Saturation field of competing exchange on a five-coordinated hexagonal net, J = (−1, 1, 1)

Spins 1/2 sit on an infinite five-coordinated hexagonal net. Its 3D cell has six sites (A1 to A6), and A5(−1,−1,0) is A5 shifted by (−1,−1,0) cells. Each cell's 15 bonds form three symmetry classes:
class 1, J₁ = −1: A1–A3, A2–A6, A4–A5 (making dimers)
class 2, J₂ = 1: A1–A2, A1–A5(−1,−1,0), A2–A4(0,−1,−1), A3–A4, A3–A6(−1,0,0), A5–A6(0,0,1) (making chains)
class 3, J₃ = 1: A1–A2(0,0,1), A1–A5(−1,−1,−1), A2–A4(0,−1,0), A3–A4(0,0,−1), A3–A6(−1,0,1), A5–A6 (making chains)
H = Σ J Sᵢ·Sⱼ − h Σ Sᶻᵢ counts each bond once, with ħ = 1. Bound h*, the least h at which the fully polarized state is a ground state.

Bounds are rounded outwards (lower ones down, upper ones up). Gaps come from the printed bounds.

Let p₁, p₂, p₃ average the singlet projector Π = 1/4 − S·S by class, and n average ν = 1/2 − Sᶻ. A cell's energy exceeds the polarized state's by 3p₁ − 6p₂ − 6p₃ + 6hn. Since 0 ≤ Πᵢⱼ ≤ νᵢ + νⱼ, and the antiferromagnetic couplings sum to 4 at A1, h* ≤ 4.

Give a magnon, or one flipped spin, the amplitudes u = −4, 4, −4, 3, −3, 4 on A1, A2, A3, A4, A5, A6, changing sign with each step along the second axis. A bond's Π is then (Δu)²/2, and by class Σ(Δu)² is 36, 4 × 7² + 2 × 8² = 324 and 4 × 7² + 2 × 8² = 324. So h* ≥ (−36 + 324 + 324)/(2 × 82) = 153/41 > 3.731.

This optimized state lies below the polarized one for h under its entry, by interval arithmetic.
state | h* ≥
one magnon, with Bloch phases (120°, 120°, 0°) per cell | 3.791
A search for compact bound states of two, three or four magnons found none that beats one magnon.

Spread the coefficients of 3p₁ − 6p₂ − 6p₃ + 6hn over a cluster to make an operator W, perhaps with added terms whose weights cancel over equivalent places. If W ≥ 0, then summing its symmetry copies shows that no state lies below the polarized one, so h* ≤ h. Here is one of 38 clusters tried with tuned weights, the best trade-off of bound and simplicity in its size range:
I, a hexagon with two of its 16 neighbours: A1, A2, A6, A5, A6(0,0,1), A2(0,0,1), A3, A4
The table has the best h at which a search by Newton's method certified each, to 0.001, with the number of free weights in brackets.
cluster | sites | equal weights | tuned weights | added pair terms | added three-site terms | gap relative to 3.791 | seconds
I | 8 | 4.789 | 3.796 (5) | 3.792 (19) | 3.792 (63) | 0.026% | 1

At h = 3.8, number the sites of I from 1 to 8 and share out these weights evenly:
Π, class 1, total 3: 2 over 1–7, 4–8; 1 over 2–3, 5–6
Π, class 2, total −6: −3 over 1–2, 4–5; −3 over 7–8
Π, class 3, total −6: −6 over 1–6, 3–4
ν, total 22.8: 8.6 over 1, 4; 2.8 over 2, 5; 5.8 over 3, 6; 5.6 over 7, 8
With 1 to 6 flipped spins, W's lowest levels are 0.00080, 0.039, 0.14, 1.4, 2.7, 8.7, and no other sector of flipped spins goes below the least of them. Interval Cholesky factorization proves W ≥ 0.00080 outside the polarized state, where it vanishes, so h* ≤ 3.8. The table's 3.796 comes from a separate certificate at that h, with the weights tuned to seven decimals.

The best upper bound is the table's entry for I with added pair terms, whose certificate isn't printed. So 3.791 ≤ h* ≤ 3.792. The two sides are only 0.001 apart.